Boundary terms in a cluster bound for the t–J model on the checkerboard lattice at n = 3/4

Spin-½ electrons move on an infinite two-dimensional lattice with sites A and B in each cell, and the operators c are projected so that no site is doubly occupied. Each cell's bonds, with the far end's cell offset in brackets, are of two types:
  α (sides): A–B, A–B(1,0), B–A(0,1), A–B(1,−1), with t = 1, J = 0.4
  β (diagonals): A–A(1,0), B–B(0,1), with t = 0.5, J = 0.1
Each site has six bonds.

  H = Σ_bonds [−t T_ij + J(S_i·S_j − (1/4) n_i n_j)],

with T_ij = Σ_σ (c†_iσ c_jσ + h.c.), n_i = n_i↑ + n_i↓ and S_i the spin at i. There are n = 3/4 electrons per site, or 3/2 per cell, and e is the ground-state energy per site.

Take the cluster A01 A02 B10 A11 B11 A12 B12, with sites numbered 1 to 7 in that order. Sites are named by position, so B10 is site B of cell (1,0). Which equalities between the means of equivalent operators raise its lower bound on e most, starting from equal weights?

Bounds are rounded outwards (lower ones down, upper ones up). Gaps and percentages come from the printed numbers.

Averaging a ground state over the lattice's symmetries keeps its energy and gives equivalent terms equal means. All sites are equivalent. So if a cluster operator h has the same total coefficient, for each type of term, as one cell of H − μ Σ n_i, then 2e − 1.5μ = ⟨h⟩, which is at least the lowest level λ of h over all sectors of particle number and Sᶻ. Each bound has its own best μ, and a cluster's means refer to a mixture of the lowest states of h with the right density. The cluster has the bonds α 13 15 25 27 34 45 56 67, β 14 26 35 57. Equal weights give
  h = −0.5(T_13 + T_15 + T_25 + T_27 + T_34 + T_45 + T_56 + T_67) − 0.25(T_14 + T_26 + T_35 + T_57) + 0.2(S_1·S_3 + S_1·S_5 + S_2·S_5 + S_2·S_7 + S_3·S_4 + S_4·S_5 + S_5·S_6 + S_6·S_7) − 0.05(n_1 n_3 + n_1 n_5 + n_2 n_5 + n_2 n_7 + n_3 n_4 + n_4 n_5 + n_5 n_6 + n_6 n_7) + 0.05(S_1·S_4 + S_2·S_6 + S_3·S_5 + S_5·S_7) − 0.0125(n_1 n_4 + n_2 n_6 + n_3 n_5 + n_5 n_7) − μ[(2/7)(n_1 + n_2 + n_3 + n_4 + n_5 + n_6 + n_7)],
and e ≥ −1.1609 at μ ≈ 2.47. The largest sector has 210 states. Some of the means that should agree are (uncertified)
  T_13 0.369, T_15 0.390;
  S_1·S_3 −0.282, S_1·S_5 −0.088;
  n_1 n_3 0.569, n_1 n_5 0.437;
  T_14 0.123, T_35 0.429;
  S_1·S_4 0.051, S_3·S_5 −0.082;
  n_1 n_4 0.619, n_3 n_5 0.408;
  n_1 0.790, n_3 0.749, n_5 0.591.

Upper bounds come from trial states. Uncorrelated sites, filled at random, have energy −81/640. A Fermi sea with one fixed spin direction on each site in a tripled cell (a net spin of 0.21 per site, densities that differ by up to 0.41 on equivalent sites) gives e ≤ −0.6274. Separate strips holding 5/6 of the bonds, in matrix-product states of bond dimension 120, give e ≤ −0.9015. A gap is the distance from a lower bound to −0.9015, relative to the energy −81/640 + 0.9015 ≈ 0.7749 gained over the uncorrelated sites.

If operators F and G are equivalent in the lattice, a multiple of F − G may be added to h, and the best one forces ⟨F⟩ = ⟨G⟩. Below, operators are averaged over the permutations generated by (2 6) and (1 2)(3 7)(4 6). We write S_ij = ½ c†_i σ c_j + h.c. (σ being the Pauli matrices). For the five types of operator whose means disagree most, among simple ones on up to three orbitals, imposing just the most violated relation gives
  n_1 T_35 − n_5 T_14, with mean 0.337: e ≥ −1.1602;
  T_35 − T_14, with mean 0.306: e ≥ −1.1603;
  n_1 n_4 − n_3 n_5, with mean 0.211: e ≥ −1.1600;
  n_1 − n_5, with mean 0.199: e ≥ −1.1579;
  S_1·S_5 − S_1·S_3, with mean 0.194: e ≥ −1.1241.
Each step below makes such trials and keeps the best, reoptimizing all coefficients. An arrow is a translation, and ~ another symmetry.
step | F | G | their sites | ⟨F⟩, ⟨G⟩ before | both after | lower bound | its rise as a share of the starting gap
1 | S_1·S_5 | S_1·S_3 | A01 B11 ~ A01 B10 | −0.088, −0.282 | −0.152 | −1.1241 | 14%
2 | n_3 T_14 | n_1 T_35 | B10 A01 A11 ~ A01 B10 B11 | 0.387, −0.041 | 0.175 | −1.1201 | 1.5%
3 | n_1 n_4 | n_3 n_5 | A01 A11 ~ B10 B11 | 0.603, 0.533 | 0.570 | −1.1146 | 2.1%
4 | S_5·S_14 | S_3·S_14 | B11 A01 A11 ~ B10 A01 A11 | −0.073, −0.174 | −0.132 | −1.1078 | 2.6%
5 | S_5·S_13 | S_1·S_45 | B11 A01 B10 ~ A01 A11 B11 | −0.100, −0.127 | −0.104 | −1.1049 | 1.1%
6 | S_5·S_13 | S_1·S_34 | B11 A01 B10 ~ A01 B10 A11 | −0.104, −0.123 | −0.111 | −1.1038 | 0.4%
7 | n_5 T_13 | n_1 T_45 | B11 A01 B10 ~ A01 A11 B11 | 0.293, 0.269 | 0.277 | −1.1028 | 0.4%
8 | n_1 S_3·S_5 | n_3 S_1·S_4 | A01 B10 B11 ~ B10 A01 A11 | 0.006, −0.008 | −0.002 | −1.1023 | 0.2%
9 | n_3 | n_5 | B10 → B11 | 0.753, 0.747 | 0.750 | −1.1022 | 0.04%

Steps 2, 4, 5, 6, 7 and 8 bring in operators that h did not contain. Rounded to three decimals, the final certificate, at μ = 2.164, adds to h
  0.851(S_1·S_5 − S_1·S_3) − 0.217(n_3 T_14 − n_1 T_35) + 0.114(n_1 n_4 − n_3 n_5) + 0.312(S_5·S_14 − S_3·S_14) + 0.525(S_5·S_13 − S_1·S_45) + 0.447(S_5·S_13 − S_1·S_34) + 0.268(n_5 T_13 − n_1 T_45) + 0.112(n_1 S_3·S_5 − n_3 S_1·S_4) + 0.091(n_3 − n_5).
With 0, 1, 2, … electrons the lowest levels are about 0.00, −2.16, −3.94, −4.96, −5.451, −5.451, −5.450, −5.450. The proved minimum gives e ≥ [−5.4508 + 2.164 × 1.5]/2 = −1.1024. A separate certificate, not shown, has less rounded coefficients, and its own minimum over all particle numbers gives −1.1022.

Optimizing the weights of H's terms imposes 8 relations and gives −1.1024. Whole families add to that:
family | more relations | lower bound | share of that gap closed
+ n_k T_ij | 5 | −1.1014 | 0.5%
+ n_k S_i·S_j | 5 | −1.1015 | 0.4%
+ S_k·S_ij | 5 | −1.1020 | 0.2%
+ the families on up to three orbitals together | 17 | −1.1004 | 1.0%
The single families' largest mismatches at the optimized weights are n_1 T_35 0.173 against n_3 T_14 0.171; n_3 S_1·S_4 −0.002 against n_1 S_3·S_5 −0.007; S_5·S_13 −0.113 against S_1·S_34 −0.116.
The family n_k n_i n_j, with two relations, gains next to nothing alone and has no row. The last row took 0.8 s from a warm start, and the nine chosen relations reach 97% of its gain over their starting point.

The gap 0.1989 of the best bound splits among the terms of H by the difference of their uncertified means:
term | coefficient per site | mean in the bound | in the best trial state | part of the gap
T_ij on α bonds | −2 | 0.3623 | 0.2858 | 0.153
S_i·S_j on α bonds | 0.8 | −0.1545 | −0.1110 | 0.035
T_ij on β bonds | −0.5 | 0.2499 | 0.2245 | 0.013
Three smaller terms, not listed, make up −0.002.

Result: −1.1004 ≤ e ≤ −0.9015, a gap of 26%. The lower bound comes from adding the families on up to three orbitals together, by a separate certificate that is not shown. The best mean-field energy found, −0.6274, is too high by 0.2741 to 0.4730.